Bottom of the lowest band, from local energies, in a rectangular lattice with plane group p2gg

A particle in the infinite continuum has H = −∇² + V, where

V = 0.6 C₁ + 0.3 C₂
C₁ = cos x cos y
C₂ = sin x sin 2y

The coordinates are the phases bᵢ·r of the cell's reciprocal basis, so ∇² = ∂x² + 1.5∂y², with energies in units of ħ²b₁²/2m. Reciprocal vectors G = (h, j) have integer entries, and |G|² = h² + 1.5j². Bound the least energy E₀, which is measured from V's mean.

Bounds are rounded outwards (lower ones down, upper ones up). Percentages come from the printed numbers.

Term by term V ≥ −(0.6×1 + 0.3×1) = −0.9, and subdividing the cell proves V ≥ v = −0.601. To improve on E₀ ≥ −0.601, write H = (∇ + ∇S)†·(∇ + ∇S) + ε, with S real and periodic. Here ε = V + ∇²S − |∇S|² is the local energy of exp(−S). The first term is nonnegative and annihilates exp(−S), so min ε ≤ E₀ ≤ max ε (Barta).

Build S from C₁ and C₂. Each symmetrized wave C below has −∇²C = tC, so its coefficient in ∇Cᵢ·∇Cⱼ is that in CᵢCⱼ times (tᵢ + tⱼ − t)/2.

wave | t | size at most
C₁ | 2.5 | 1
C₂ | 7 | 1
C₃ = cos 2x | 4 | 1
C₄ = sin 2x sin y | 5.5 | 1
C₅ = cos 2y | 6 | 1
C₆ = cos 2x cos 2y | 10 | 1
C₇ = sin 2x sin 3y | 17.5 | 1
C₈ = cos 4y | 24 | 1
C₉ = cos 2x cos 4y | 28 | 1

C₁² = 1/4 + (1/4) C₃ + (1/4) C₅ + (1/4) C₆, so |∇C₁|² = 5/8 + (1/8) C₃ − (1/8) C₅ − (5/8) C₆
C₁C₂ = (1/4) C₄ + (1/4) C₇, so ∇C₁·∇C₂ = (1/2) C₄ − C₇
C₂² = 1/4 − (1/4) C₃ − (1/4) C₈ + (1/4) C₉, so |∇C₂|² = 7/4 − (5/4) C₃ + (5/4) C₈ − (7/4) C₉

For S = s₁C₁ + s₂C₂, ε has mean −0.625 s₁² − 1.75 s₂², and its terms include C₁ times 0.6 − 2.5 s₁ and C₂ times 0.3 − 7 s₂.

The coefficients 0.24 and 3/70 would make ∇²S cancel V. Tuned for a term-by-term estimate, S = 0.24 C₁ + 0.043 C₂ gives
ε = −0.03923575 − 0.001 C₂ − 0.00488875 C₃ − 0.01032 C₄ + 0.0072 C₅ + 0.036 C₆ + 0.02064 C₇ − 0.00231125 C₈ + 0.00323575 C₉.
The waves add up to at most 0.08560 in size, so E₀ ≥ −0.1249.

Tuned for the true minimum, S = 0.22 C₁ + 0.045 C₂ gives
ε = −0.03379375 + 0.05 C₁ − 0.015 C₂ − 0.00351875 C₃ − 0.0099 C₄ + 0.00605 C₅ + 0.03025 C₆ + 0.0198 C₇ − 0.00253125 C₈ + 0.00354375 C₉.
Subdivision proves −0.0876 ≤ ε ≤ 0.051 everywhere.

Since min ε is concave in S, it can be maximized numerically, and then proved by subdivision. The listed waves join S in order of their terms' sizes in the last ε above. The shortfall is measured from the upper end of −0.03894613 ≤ E₀ ≤ −0.03894612, which Ritz's method and a Schur complement give in 446 fully symmetric functions (the ground state is positive, so it has that symmetry).

waves in S | rounded coefficients of C₁, C₂ | E₀ ≥ | relative shortfall | time
C₁ and C₂ | 0.22, 0.045 | −0.0873 | 124% | 17 ms
+ C₆, C₇ | 0.24, 0.043 | −0.0524 | 35% | 35 ms
+ C₄, C₅, C₉ | 0.24, 0.042 | −0.0461 | 18% | 74 ms
+ C₃, C₈ | 0.24, 0.043 | −0.0417 | 7.1% | 71 ms
+ 9 more from the previous row's ε | 0.24, 0.043 | −0.03911 | 0.42% | 0.1 s
+ 18 more from the previous row's ε | 0.24, 0.043 | −0.0389490 | 0.0074% | 0.4 s

Add one wave to C₁ and C₂ and optimize again, for six of the seven others. C₃ with a rounded coefficient of −0.0034 gives E₀ ≥ −0.0805 (removing 14% of the shortfall), C₄ with −0.0054 gives −0.0815 (12%), C₅ with 0.0020 gives −0.0783 (19%), C₆ with 0.0030 gives −0.0741 (27%), C₇ with 0.0018 gives −0.0812 (13%) and C₉ with −0.00053 gives −0.0815 (12%).

Second-order perturbation theory gives −0.6²×(1/4)/2.5 − 0.3²×(1/4)/7 ≈ −0.039214, which is provably too low, by about 0.69% of |E₀|.